Ground-state positivity for six Pauli strings on three qubits

Each site has a spin ½ with Pauli matrices X, Y, Z, and a string is a product of these. Without a trial state, bound ⟨O⟩ from below in every ground state, for
  (a) H = −X₂ − X₁X₂ + X₁X₃ + X₁Z₃ − Y₁Z₃ − X₂Z₃
    O = −X₁X₃
  (b) H = −X₂ + 3X₁X₂ − X₁X₃ + X₁Z₃ − Y₁Z₃ − 3X₂Z₃
    O = X₁X₃
  (c) H = X₂ − X₁X₂ + X₁X₃ − 2X₁Z₃ − Y₁Z₃ + 2X₂Z₃
    O = X₁Z₃
  (d) H = X₂ − X₁X₂ + 2X₁X₃ − 2X₁Z₃ + 3Y₁Z₃ − X₂Z₃
    O = X₂Z₃

Lower bounds are rounded down. Percentages come from the rounded numbers as printed.

(a) No operator A can lower a ground state's energy E₀, so ⟨A†[H, A]⟩ = ⟨A†(H − E₀)A⟩ ≥ 0. Write Re for the Hermitian part. Squares have nonnegative means in any state. A commutator with H has mean 0 in any eigenstate. Take
  A₁ = 9Y₁ − 9iZ₁X₃ − 4iZ₁X₂ + 8Y₁X₂Z₃
    [H, A₁] = −2iZ₁X₂ + 10Y₁X₂X₃ − 10Y₁ + 2iZ₁Z₃ + 18iZ₁X₃ − 18Z₁X₂Y₃ − 8Y₁X₂Z₃ − 8X₁X₂Z₃
    Re(A₁†[H, A₁]) = −308 + 52X₁X₂ + 36X₂X₃ − 34X₁Z₃ − 356X₁X₃ + 2X₂Z₃ + 32Y₁Z₃
  A₂ = 9 − 8X₁X₂ + 5X₁Z₃ − 5Y₁Z₃ − X₂Z₃
    A₂² = 196 − 154X₁X₂ + 106X₁Z₃ − 90Y₁Z₃ − 98X₂Z₃ + 10Y₁X₂
  i[H, Y₃]/2 = −X₁Z₃ + X₁X₃ − Y₁X₃ − X₂X₃, whose mean is 0
  i[H, X₁X₂Y₃]/2 = −X₂Z₃ + X₂X₃ − X₁X₃, whose mean is 0
Let W = 3Re(A₁†[H, A₁]) + A₂² + 4(i[H, Y₃]/2) − 104(i[H, X₁X₂Y₃]/2), and compare it with O term by term:
operator | coefficient in W | in 960·O
X₁X₃ | 3·(−356) + 4 − 104·(−1) = −960 | −960
X₁X₂ | 3·52 − 154 = 2 | 0
X₂X₃ | 3·36 + 4·(−1) − 104 = 0 | 0
X₁Z₃ | 3·(−34) + 106 + 4·(−1) = 0 | 0
X₂Z₃ | 3·2 − 98 − 104·(−1) = 12 | 0
Y₁Z₃ | 3·32 − 90 = 6 | 0
Y₁X₂ | 10 | 0
Y₁X₃ | 4·(−1) = −4 | 0
1 | 3·(−308) + 196 = −728 | 0
So 960·O = W + 728 − 2X₁X₂ − 12X₂Z₃ − 6Y₁Z₃ − 10Y₁X₂ + 4Y₁X₃. As ⟨W⟩ ≥ 0 and no string's mean exceeds 1 in size, ⟨O⟩ ≥ (728 − 2 − 12 − 6 − 10 − 4)/960 = 347/480 ≥ 0.7229.

Numerically (uncertified) the mean is 0.871, of which the bound proves 83%.

(b) Take
  A₁ = 4Z₃ − iX₁Y₃
    [H, A₁] = 8iX₁Y₃ − 2Z₃ − 2X₃ + 6X₁X₂X₃
    Re(A₁†[H, A₁]) = −16 + 34X₁X₃ − 2X₁Z₃ + 6X₂Z₃
  i[H, Y₃]/2 = X₁Z₃ + X₁X₃ − Y₁X₃ − 3X₂X₃, whose mean is 0
  i[H, X₁X₂Y₃]/2 = X₂Z₃ + X₂X₃ − 3X₁X₃, whose mean is 0
Let W = 28Re(A₁†[H, A₁]) − (i[H, Y₃]/2) − 3(i[H, X₁X₂Y₃]/2):
operator | in W | in 960·O
X₁X₃ | 28·34 − 1 − 3·(−3) = 960 | 960
X₁Z₃ | 28·(−2) − 1 = −57 | 0
X₂Z₃ | 28·6 − 3 = 165 | 0
Y₁X₃ | 1 | 0
X₂X₃ | 3 − 3 = 0 | 0
1 | 28·(−16) = −448 | 0
So 960·O = W + 448 + 57X₁Z₃ − 165X₂Z₃ − Y₁X₃. Thus ⟨O⟩ ≥ (448 − 57 − 165 − 1)/960 = 15/64 ≥ 0.2343.

Numerically the mean is 0.245, of which the bound proves 96%.

(c) Take
  A₁ = 2Z₁ − 10iY₁Z₃ + 3iY₁X₂ − iY₁X₃ − 2iX₁Z₃ − 3Z₁X₂Z₃
    [H, A₁] = −8iY₁X₂ − 28Z₁ − 8Z₁X₂X₃ + 2iY₁Z₃ − 4iY₁X₃ − 6Y₃ + 4Y₁X₂Y₃ − 4iX₁Z₃ + 6iX₁X₂ − 8Z₁X₂Z₃
    Re(A₁†[H, A₁]) = −64 − 18X₁X₂ + 138X₂Z₃ + 20X₂X₃ + 284X₁Z₃ − 4X₁X₃ − 24Z₁Y₃ − 24Y₁Z₃ − 40Y₁X₂ − 60Y₁X₃
  A₂ = 6X₃ − iX₁Y₃ + 7X₁X₂X₃ + X₁ + 6iY₁Y₃ + 2iX₂Y₃
    [H, A₂] = −12X₁X₂X₃ − 4iX₂Y₃ + 12Z₁X₂Y₃ + 2Z₃ + 2iZ₁Z₃ − 12iY₁Y₃ + 20Y₁X₂X₃ + 4iX₁Y₃ − 4X₁X₂Z₃
    Re(A₂†[H, A₂]) = −168 + 12X₁X₂ − 140X₂Z₃ − 4X₂X₃ + 30X₁Z₃ − 22X₁X₃ + 24Z₁Y₃ + 118Y₁Z₃ + 84Y₁X₂ + 10Y₁X₃
  i[H, Y₃]/2 = −X₁Z₃ − 2X₁X₃ − Y₁X₃ + 2X₂X₃, whose mean is 0
  i[H, Z₁]/2 = −Y₁X₂ + Y₁X₃ − 2Y₁Z₃ + X₁Z₃, whose mean is 0
Let W = Re(A₁†[H, A₁]) + Re(A₂†[H, A₂]) − 8(i[H, Y₃]/2) + 44(i[H, Z₁]/2):
operator | in W | in 366·O
X₁Z₃ | 284 + 30 − 8·(−1) + 44 = 366 | 366
X₁X₂ | −18 + 12 = −6 | 0
X₂Z₃ | 138 − 140 = −2 | 0
X₂X₃ | 20 − 4 − 8·2 = 0 | 0
X₁X₃ | −4 − 22 − 8·(−2) = −10 | 0
Z₁Y₃ | −24 + 24 = 0 | 0
Y₁Z₃ | −24 + 118 + 44·(−2) = 6 | 0
Y₁X₂ | −40 + 84 + 44·(−1) = 0 | 0
Y₁X₃ | −60 + 10 − 8·(−1) + 44 = 2 | 0
1 | −64 − 168 = −232 | 0
So 366·O = W + 232 + 6X₁X₂ + 2X₂Z₃ + 10X₁X₃ − 6Y₁Z₃ − 2Y₁X₃. Thus ⟨O⟩ ≥ (232 − 6 − 2 − 10 − 6 − 2)/366 = 103/183 ≥ 0.5628.

Numerically the mean is 0.625, of which the bound proves 90%.

(d) Take
  A₁ = 7X₃ − 2iX₂Y₃ − 7X₁X₂X₃ − 7iY₁Y₃
    [H, A₁] = 8X₁X₂X₃ − 14iX₁Y₃ − 38X₃ − 14Z₁X₂Y₃ + 8X₁X₂Z₃ + 14iX₂Y₃ + 42iY₁Y₃ + 2Y₁X₂X₃
    Re(A₁†[H, A₁]) = −644 + 448X₁X₂ + 212X₁Z₃ − 16X₁X₃ − 258X₂Z₃ − 458Y₁Z₃ − 168Y₁X₂
  A₂ = 2X₁X₂Y₃ − 3iX₁X₃
    [H, A₂] = −12Y₃ + 8iX₂X₃ + 8iX₂Z₃ + 4iX₁X₃ − 6X₁X₂Y₃
    Re(A₂†[H, A₂]) = −24 − 48X₁X₂ + 52X₁Z₃ − 16X₁X₃ + 26X₂Z₃
  A₃ = 10 + 27X₂Z₃ − 12X₁X₂ + 4X₁X₃ − 15X₁Z₃ + 25Y₁X₂
    A₃² = 1839 + 900X₂Z₃ − 1050X₁X₂ + 80X₁X₃ − 948X₁Z₃ + 500Y₁X₂ + 1350Y₁Z₃ − 96X₂X₃
  i[H, X₁X₂Y₃]/2 = −2X₂Z₃ − 2X₂X₃ − X₁X₃, whose mean is 0
Let W = 3Re(A₁†[H, A₁]) + 6Re(A₂†[H, A₂]) + A₃² − 48(i[H, X₁X₂Y₃]/2):
operator | in W | in 378·O
X₂Z₃ | 3·(−258) + 6·26 + 900 − 48·(−2) = 378 | 378
X₁X₂ | 3·448 + 6·(−48) − 1050 = 6 | 0
X₁Z₃ | 3·212 + 6·52 − 948 = 0 | 0
X₁X₃ | 3·(−16) + 6·(−16) + 80 − 48·(−1) = −16 | 0
Y₁Z₃ | 3·(−458) + 1350 = −24 | 0
Y₁X₂ | 3·(−168) + 500 = −4 | 0
X₂X₃ | −96 − 48·(−2) = 0 | 0
1 | 3·(−644) + 6·(−24) + 1839 = −237 | 0
So 378·O = W + 237 − 6X₁X₂ + 16X₁X₃ + 24Y₁Z₃ + 4Y₁X₂. Thus ⟨O⟩ ≥ (237 − 6 − 16 − 24 − 4)/378 = 187/378 ≥ 0.4947.

Numerically the mean is 0.661, of which the bound proves 75%.